Ground-state bootstrap of an anharmonic well in a magnetic field

A spinless particle of unit mass and charge moves in ℝ³, with ħ = 1, in a uniform field B = 4 along z. H = ½(p − A)² + V, with A = ½B(−y, x, 0) and
  V = 0.25(x² − 1)² + 0.25y² + x²y² + 0.5(z − x²)².
Bound the ground energy E₀ on both sides.

Bounds, including those on trial energies, are rounded outwards (lower ones down, upper ones up). Widths, growth factors and percentages come from the printed numbers, and keep two significant digits.

Expanded,
  H = 0.5p_x² + 0.5p_y² + 0.5p_z² − 2xp_y + 2yp_x + 0.75x⁴ + x²y² − x²z + 1.5x² + 2.25y² + 0.5z² + 0.25.
Means are averaged over the symmetries (x, y) → (−x, −y); y → −y with complex conjugation. The equations of motion are
  i[H, x] = p_x + 2y
  i[H, y] = p_y − 2x
  i[H, z] = p_z
  i[H, p_x] = 2p_y − 3x³ − 2xy² + 2xz − 3x
  i[H, p_y] = −2p_x − 2x²y − 4.5y
  i[H, p_z] = x² − z
and stationarity gives
  O = xy: ⟨xp_y⟩ + ⟨yp_x⟩ − 2⟨x²⟩ + 2⟨y²⟩ = 0
  O = xp_x: ⟨p_x²⟩ + 2⟨xp_y⟩ + 2⟨yp_x⟩ − 3⟨x⁴⟩ − 2⟨x²y²⟩ + 2⟨x²z⟩ − 3⟨x²⟩ = 0
  O = yp_y: ⟨p_y²⟩ − 2⟨xp_y⟩ − 2⟨yp_x⟩ − 2⟨x²y²⟩ − 4.5⟨y²⟩ = 0
  O = zp_z: ⟨p_z²⟩ + ⟨x²z⟩ − ⟨z²⟩ = 0
No operator lowers the ground energy, so ⟨O†[H, O]⟩ ≥ 0:
  O = x − iy: −⟨xp_y⟩ + ⟨yp_x⟩ + 2⟨x²⟩ + 2⟨y²⟩ + 1 ≥ 0
  O = p_x + ip_y: −2⟨p_x²⟩ − 2⟨p_y²⟩ + 3⟨x³p_y⟩ − 2⟨x²yp_x⟩ + 2⟨xy²p_y⟩ − 2⟨xzp_y⟩ + 3⟨xp_y⟩ − 4.5⟨yp_x⟩ + 5.5⟨x²⟩ + ⟨y²⟩ − ⟨z⟩ + 3.75 ≥ 0
  O = p_x − ip_y: 2⟨p_x²⟩ + 2⟨p_y²⟩ − 3⟨x³p_y⟩ + 2⟨x²yp_x⟩ − 2⟨xy²p_y⟩ + 2⟨xzp_y⟩ − 3⟨xp_y⟩ + 4.5⟨yp_x⟩ + 5.5⟨x²⟩ + ⟨y²⟩ − ⟨z⟩ + 3.75 ≥ 0
  O = p_x − ix: −⟨p_x²⟩ + 2⟨xp_y⟩ − 2⟨yp_x⟩ − 3⟨x⁴⟩ − 2⟨x²y²⟩ + 2⟨x²z⟩ + 1.5⟨x²⟩ + ⟨y²⟩ − ⟨z⟩ + 2 ≥ 0
  O = p_z − iz: −⟨p_z²⟩ + ⟨x²z⟩ − ⟨z²⟩ + 1 ≥ 0
Products of x and p are Weyl-ordered.

The lowest Landau level and V ≥ 0 give E₀ ≥ 2. With mixed moments, H equals 2.51 + x²y² + Σ v†Gv, where the positive pivots of G's Gaussian elimination show that it is a sum of squares:
  v = (ip_z, z, x², 1), G = [0.5, 0.4987, −0.4987, 0; 0.4987, 0.5, −0.5, 0; −0.4987, −0.5, 0.75, −0.253; 0, 0, −0.253, 0.2773], pivots ≈ 0.50, 0.0026, 0.25, 0.021
    v†Gv = 0.5p_z² + 0.75x⁴ − x²z − 0.506x² + 0.5z² − 0.2214
  v = (p_y, ip_x, iy, x), G = [0.5, −0.4898, −1.049, −1; −0.4898, 0.5, 1, 0.9896; −1.049, 1, 2.25, 2.085; −1, 0.9896, 2.085, 2.006], pivots ≈ 0.50, 0.020, 0.011, 0.0010
    v†Gv = 0.5p_x² + 0.5p_y² − 2xp_y + 2yp_x + 2.006x² + 2.25y² − 2.0386
So E₀ ≥ 2.51.

By themselves, squares O†O with O above weight 2 add nothing, since their leading terms can't cancel. They count in the rows that impose both ⟨O†O⟩ ≥ 0 and ⟨O†[H, O]⟩ ≥ 0. The weights are 1 for x and y and 2 for z and each momentum. The table has the least and greatest ⟨H⟩ that the constraints allow, for all O up to a weight, from exactly checked semidefinite duals. The width between them is relative to E₀ − min V ≈ 2.82.

constraints | free moments | lower | upper | width | seconds
squares only | 15 | 2.53 | none | — | 0.06
both, weight 2 | 12 | 2.53 | 3.48 | 0.34 | 0.1
both, weight 3 | 34 | 2.8208 | 2.857 | 0.013 | 0.3
both, weight 4 | 69 | 2.823005 | 2.82344 | 1.5×10⁻⁴ | 2
both, weight 5 | 146 | 2.82302470 | 2.8230273 | 9.2×10⁻⁷ | 15

A trial state with 24 oscillator states a mode gives E₀ ≤ 2.82302497. With constraints left out at weight 4, each bound's distance from the opposite end of the best interval, [2.82302470, 2.82302497], grows by the factor in brackets:

restriction | lower | upper
momenta appear in no product | 2.759 (×3200) | 3.21 (×930)
no product of two momenta | 2.82282 (×10) | 2.8263 (×7.9)
no O above weight 2 mixes variables | 2.803 (×1000) | 2.97 (×350)
⟨O†[H, O]⟩ ≥ 0 only to weight 3, stationarity kept | 2.8210 (×100) | 2.853 (×72)
⟨O†O⟩ only to weight 3 | 2.82214 (×44) | 2.8284 (×13)

With ⟨H⟩ at most the trial state's energy, the constraints bound other means, beside uncertified values.

mean of | certified at weight 4 | an optimum with squares only
L = xp_y − yp_x | [0.03034, 0.03087] | 1.32
x² + y² | [0.46865, 0.46892] | 1.15
x² − y² | [0.04883, 0.04941] | 0.87
(x² + y²)² | [0.43111, 0.43173] | not fixed

The trial states (x + iy)ᵐ exp(−(x² + y²)/4v − z²/2) have energies
  m = 0: 0.25/v + 0.75 + 3.75v + 3.25v² ≤ 2.869 at v = 0.22
  m = 1: 0.5/v − 1.25 + 7.5v + 9.75v² ≤ 3.136 at v = 0.21
At B = 0, weight 4 and a trial state put the ground energy in [1.630799, 1.630864], so the diamagnetic shift is in [1.1921607, 1.1922260]. Keeping the zero-field state adds B²⟨x² + y²⟩/8 ≈ 1.732, which is 45% above the shift's upper bound. In other fields, at weight 4:

B | E₀ | ⟨xp_y − yp_x⟩
2 | [2.00593, 2.00650] | [0.0159, 0.0175]
6 | [3.76493, 3.76511] | [0.1185, 0.1223]
8 | [4.7383, 4.7400] | [0.398, 0.467]